Handy–Bessis bounds for the potential x³ − 0.25x² + 5x on x > 0

A particle is held in x > 0 by a hard wall, where ψ = 0. It has H = ½p² + V, with V = x³ − 0.25x² + 5x and ħ = m = 1. Bound the lowest level, E₀.

Bounds, including derived ones, are rounded outwards (lower ones down, upper ones up). Widths and widening factors come from the printed numbers.

The lowest state has no node, so μₜ = ∫xᵗψ dx are the moments of a positive measure. For a test function h, (H − E)h = R with
  R = −0.5h″ + (x³ − 0.25x² + 5x − E)h.
At E = E₀, ∫Rψ dx = −σh(0), where σ = 0.5|ψ′| at x = 0. Taking h = xᵗ gives
  μₜ₊₃ − 0.25μₜ₊₂ + 5μₜ₊₁ − Eμₜ − 0.5t(t − 1)μₜ₋₂ + σδₜ₀ = 0
With μ₀ = 1, in terms of E, μ₁, μ₂ and μ₃,
  σ = E − 5μ₁ + 0.25μ₂ − μ₃
  μ₄ = Eμ₁ − 5μ₂ + 0.25μ₃
  μ₅ = (16 + 4Eμ₁ − 20μ₂ + 16Eμ₂ − 79μ₃)/16
  μ₆ = (16 + 192μ₁ − 316Eμ₁ + 1580μ₂ + 16Eμ₂ − 159μ₃ + 64Eμ₃)/64

Their Hankel matrix must be positive, also when weighted by x. For instance,
  μ₂μ₄ − μ₃² = Eμ₁μ₂ − 5μ₂² + 0.25μ₂μ₃ − μ₃² ≥ 0
  μ₃μ₅ − μ₄² = μ₃ − E²μ₁² + 10Eμ₁μ₂ − 0.25Eμ₁μ₃ − 25μ₂² + 1.25μ₂μ₃ + Eμ₂μ₃ − 5μ₃² ≥ 0
Where that fails, some h has R > 0 and is not negative at a wall, which the integral above forbids at E₀. At E = 4.7,
  h = x³ − 3x² + 2.5x + 0.04
  h″ = 6x − 6
  R = x⁶ − 3.25x⁵ + 8.25x⁴ − 20.285x³ + 26.59x² − 14.55x + 2.812
R is positive for x > 0, with minimum 0.078 at x ≈ 0.489. As h > 0 too, the local energy E + R/h exceeds E, and E₀ > 4.7 (Barta).
At E = 6.8,
  h = x⁵ − 4.4x⁴ + 5.8x³ − 0.6x² − 2.3x + 0.06
  h″ = 20x³ − 52.8x² + 34.8x − 1.2
  R = x⁸ − 4.65x⁷ + 11.9x⁶ − 30.85x⁵ + 56.77x⁴ − 51.805x³ + 18.965x² − 1.46x + 0.192
R is positive for x > 0, with minimum 0.033 at x ≈ 0.920. Here h(0) = 0.06, and h changes sign at x ≈ 0.0260 and 1.35. Kept only where h < 0, so that hR < 0, the test function is a trial state of energy below E, so E₀ < 6.8.
The table has the best bounds found as more moments are used, each with an exactly checked h. Diagonalization guides the search for E. The interval's width is relative to the first excitation energy, E₁ − E₀ ≈ 5.52.

moments up to | matrix size | E₀ | width | seconds
x⁴ | 3 | ≥ −0.1 | — | 0.02
x⁶ | 4 | ≥ 5.0 | — | 0.03
x⁸ | 5 | [5.0, 6.6] | 0.29 | 0.03
x¹⁰ | 6 | [5.70, 5.91] | 0.038 | 0.04
x¹² | 7 | [5.8075, 5.845] | 0.0068 | 0.05
x¹⁴ | 8 | [5.8077, 5.8128] | 9.2×10⁻⁴ | 0.05
x¹⁶ | 9 | [5.81128, 5.81167] | 7.1×10⁻⁵ | 0.07
x²⁰ | 11 | [5.8114390, 5.8114443] | 9.6×10⁻⁷ | 0.1
x²⁴ | 13 | [5.81144304, 5.81144317] | 2.4×10⁻⁸ | 0.1

With moments up to x¹⁰: leaving out the matrix weighted by x widens the interval to [5.60, 5.91], by a factor of 1.5. Any positive factor may multiply both the measure and the test function, which changes the recursion. With moments up to x¹⁰, and factors scaled to the diagonalized state's size:

factor | E₀ | width
exp(−x) | [5.797, 5.92] | 0.022
exp(−2x) | [5.75, 5.830] | 0.014
exp(−6x) | [5.73, 5.842] | 0.020
exp(−0.6x²) | [5.8075, 5.817] | 0.0017
exp(−1.5x²) | [5.8075, 5.8128] | 9.6×10⁻⁴
exp(−4x²) | ≤ 6.27 | —

With the factor exp(−1.5x²),
  R = −0.5h″ + 3xh′ + (x³ − 4.75x² + 5x + 1.5 − E)h
  μₜ₊₃ − 4.75μₜ₊₂ + 5μₜ₊₁ + [1.5(2t + 1) − E]μₜ − 0.5t(t − 1)μₜ₋₂ + σδₜ₀ = 0
At E = 5.72,
  h = x³ − 1.4x² + 4.4x + 0.005
  h′ = 3x² − 2.8x + 4.4
  h″ = 6x − 2.8
  R = x⁶ − 6.15x⁵ + 16.05x⁴ − 23.115x³ + 19.48425x² − 8.343x + 1.3789
R is positive for x > 0, with minimum 0.015 at x ≈ 0.479. Also h > 0, so E₀ > 5.72.
At E = 5.84,
  h = x⁵ − 3.5x⁴ + 2.6x³ − 0.04x² − 9.4x + 0.003
  h′ = 5x⁴ − 14x³ + 7.8x² − 0.08x − 9.4
  h″ = 20x³ − 42x² + 15.6x − 0.08
  R = x⁸ − 8.25x⁷ + 24.225x⁶ − 19.23x⁵ − 23.02x⁴ + 46.569x³ − 26.08065x² + 4.811x + 0.02698
R is positive for x > 0, with minimum 0.0095 at x ≈ 0.529. Here h(0) = 0.003, and h changes sign at x ≈ 3.19×10⁻⁴ and 2.99, so E₀ < 5.84.

moments up to | E₀ with this factor | width | seconds
x⁴ | ≥ 1.4 | — | 0.1
x⁶ | [5.74, 6.04] | 0.054 | 0.03
x⁸ | [5.782, 5.834] | 0.0094 | 0.03
x¹⁰ | [5.8075, 5.8128] | 9.6×10⁻⁴ | 0.04
x¹² | [5.81127, 5.811460] | 3.4×10⁻⁵ | 0.05
x¹⁴ | [5.811438, 5.811449] | 2.0×10⁻⁶ | 0.05
x¹⁶ | [5.8114425, 5.8114446] | 3.8×10⁻⁷ | 0.07
x²⁰ | [5.81144314, 5.81144315] | 1.8×10⁻⁹ | 0.1

Let E* be the lowest level for V = x³ − 0.25x² + 2.5x. With test functions exp(−1.5x²) h,
  R = −0.5h″ + 3xh′ + (x³ − 4.75x² + 2.5x + 1.5 − E)h
  μₜ₊₃ − 4.75μₜ₊₂ + 2.5μₜ₊₁ + [1.5(2t + 1) − E]μₜ − 0.5t(t − 1)μₜ₋₂ + σδₜ₀ = 0
  σ = −1.5 + E − 2.5μ₁ + 4.75μ₂ − μ₃
  μ₄ = −4.5μ₁ + Eμ₁ − 2.5μ₂ + 4.75μ₃
  μ₅ = (16 − 342μ₁ + 76Eμ₁ − 310μ₂ + 16Eμ₂ + 321μ₃)/16
At E = 4.05,
  h = x⁵ − 0.6x⁴ + 4x³ − 0.9x² + 9.4x + 0.004
  h′ = 5x⁴ − 2.4x³ + 12x² − 1.8x + 9.4
  h″ = 20x³ − 7.2x² + 24x − 1.8
  R = x⁸ − 5.35x⁷ + 9.35x⁶ − 8.95x⁵ + 18.005x⁴ − 31.096x³ + 23.976x² − 7.76x + 0.8898
R is positive for x > 0, with minimum 0.0095 at x ≈ 0.310. Also h > 0, so E* > 4.05.
At E = 4.12,
  h = x⁵ − 5x⁴ − 1.3x² − 13x + 0.005
  h′ = 5x⁴ − 20x³ − 2.6x − 13
  h″ = 20x³ − 60x² − 2.6
  R = x⁸ − 9.75x⁷ + 26.25x⁶ − 1.42x⁵ − 53.725x⁴ + 48.505x³ − 6.91775x² − 4.9275x + 1.2869
R is positive for x > 0, with minimum 0.014 at x ≈ 0.384. Here h(0) = 0.005, and h changes sign at x ≈ 3.85×10⁻⁴ and 5.14, so E* < 4.12.
Moments up to x²⁰ put E* in [4.06867082, 4.06867083], and E* − E₀ in [−1.74277233, −1.74277231].